Gap of a valence-bond solid of spin 5/2

An infinite chain repeats the sites A, B, of spins 5/2, 5/2. H = Σhᵢ has P(4) + P(5) on AB and P(3) + P(4) + 2P(5) on BA, where P(J) projects two neighbours on total spin J. Bound the bulk gap Δ.

All bounds are rounded outwards (lower ones down, upper ones up). The percentage width comes from the printed bounds, as does the percentage after “at least”, which is rounded down.

The ground state Ω has n = 2, 3 spin-½ singlets on AB, BA, which caps J at 3, 2, and is unique by the AKLT argument. With x = Sᵢ·Sᵢ₊₁:
AB: J = 0, 1, 2, 3, 4, 5 has x = −35/4, −31/4, −23/4, −11/4, 5/4, 25/4, so h = −(4x + 35)(4x + 31)(4x + 23)(4x + 11)(8x − 55)/29030400
BA: J = 0, 1, 2, 3, 4, 5 has x = −35/4, −31/4, −23/4, −11/4, 5/4, 25/4, so h = (4x + 35)(4x + 31)(4x + 23)(112x² − 912x + 1685)/29030400

Upper bounds. The single mode ΣuᵢSᵢᶻΩ is orthogonal to Ω. Sᵢᶻ raises a bond's total spin J by at most 1, so the bond costs K|uᵢ − uᵢ₊₁|², with K the product of the top J's probability, the mean squared matrix element and the first penalty. Correlations are ⟨SᵢᶻSⱼᶻ⟩ = (Sᵢ+1)(Sⱼ+1)/3 times −n/(n+2) for each bond between.
bond | J: probability | squared element | K | −n/(n+2)
AB | 0: 1/8, 1: 63/200, 2: 7/20, 3: 21/100 | 3 → 4: 20/21 | 1/5 | −1/2
BA | 0: 2/9, 1: 7/15, 2: 14/45 | 2 → 3: 27/20 | 21/50 | −3/5
For uᵢ = (−1)ⁱ a cell has energy 62/25 and squared norm 77/3, so Δ ≤ 186/1925. Optimizing a plane wave that alters Ω's matrix-product tensors on 1, 2, 3 sites (17, 98, 486 parameters, 2 s) gives Δ ≤ 0.0927, 0.0652, 0.0615 at a phase per cell of 0. On 2 sites, waves with Sᶻ = 0, 1, 2 give 0.0652, 0.0652, 0.169.

On three sites the penalized spins of the two bonds overlap by 6j symbols. The lowest sectors of h₁ + h₂ with several states in which both bonds can be penalized:
sites | total spin | bond spins | overlaps | least nonzero level
ABA | 3/2 | 4 × 3,4 | [[√21/14,1/14]] | (E − 1)(98E² − 196E + 87) = 0, E = (14 − √22)/14
ABA | 5/2 | 4,5 × 3,4,5 | [[19√7/84,1/4,√11/84], [5√77/252,√11/84,1/252]] | 0.3270
ABA | 7/2 | 4,5 × 3,4,5 | [[√77/14,1/2,1/7], [√77/21,1/7,1/42]] | 0.08427
ABA | 9/2 | 4,5 × 3,4,5 | [[√35/28,19/28,√91/28], [√65/12,√91/28,1/12]] | 882E⁴ − 5292E³ + 11185E² − 9677E + 2772 = 0, E = 0.5722
ABA | 11/2 | 4,5 × 3,4,5 | [[−√13/6,1/2,√14/6], [√182/18,√14/6,2/9]] | (E − 2)(162E² − 648E + 577) = 0, E = (36 − √142)/18
ABA | 13/2 | 4,5 × 4,5 | [[−1/2,√3/2], [√3/2,1/2]] | 2
BAB has the same least levels as ABA.
Over all sectors, listed or not, the nonzero levels are at least 0.0842 on ABA and BAB. As H² ≥ Σ(hᵢ + hᵢ₊₁)² − Σhᵢ², and h² is at most its largest weight times h, H² ≥ γH holds with γ, set by BA, equal to 0.0842 + 0.0842 − 2, which is not positive.

Lower bounds. Let εₘ be the least nonzero level of m consecutive terms with open ends. Terms more than 1 apart commute, so their products are ≥ 0, and ‖h‖ ≤ 2. Squaring the block and adding its translates, as Knabe did, then gives Δ ≥ (mεₘ − 2)/(m − 1), which no length below makes positive. More flexibly, a semidefinite program makes Σᵢⱼhᵢhⱼ/(m − |i − j|) − γΣhᵢ/m + Y⊗1 − 1⊗Y ≥ 0 on the block, where Y acts on the excited states of m − 1 terms, within each total spin. Over all translates Y cancels and only distant products are missing, so H² ≥ γH and Δ ≥ γ.
m | largest matrix | εₘ ≥ | its total spin and sites | unknowns in Y | γ | seconds
2 | 6 | 0.0842 | 7/2, ABA | 5 | fails (≈ −0.84) | 0.04
3 | 24 | 0.0761 | 2, ABAB | 114 | fails (≈ −0.079) | 0.2
4 | 120 | 0.0741 | 7/2, ABABA | 2704 | 0.0465 | 8

What mattered at m = 4. Each version of that inequality is limited by a worst block state (uncertified), whose products at distance 0, 1, … add up to about the best γ, in units of its energy. With Y = 0 it has 17, 33, 33, 17% of its energy on successive terms (averaged over degenerate states), whereas Y forces equal shares, on average over where the block starts.
version | % of its energy in the leading parts of h | products by distance | γ
Y = 0 | AB(4): 44, BA(3): 40, BA(4): 10, AB(5): 6, the rest: <1 | 1.003, −1.343, 0.174, 0.005 | none
no products beyond distance 1 | AB(4): 40, BA(3): 36, BA(4): 13, AB(5): 10, the rest: 1 | 1.006, −1.309 | none
full | AB(4): 45, BA(3): 41, BA(4): 8, AB(5): 6, the rest: <1 | 1.0021, −1.1405, 0.1791, 0.0058 | 0.0465

So 0.0465 ≤ Δ ≤ 0.0615, a width of 24% of the upper bound. The bound from the best explicit u above is too high by at least 57%.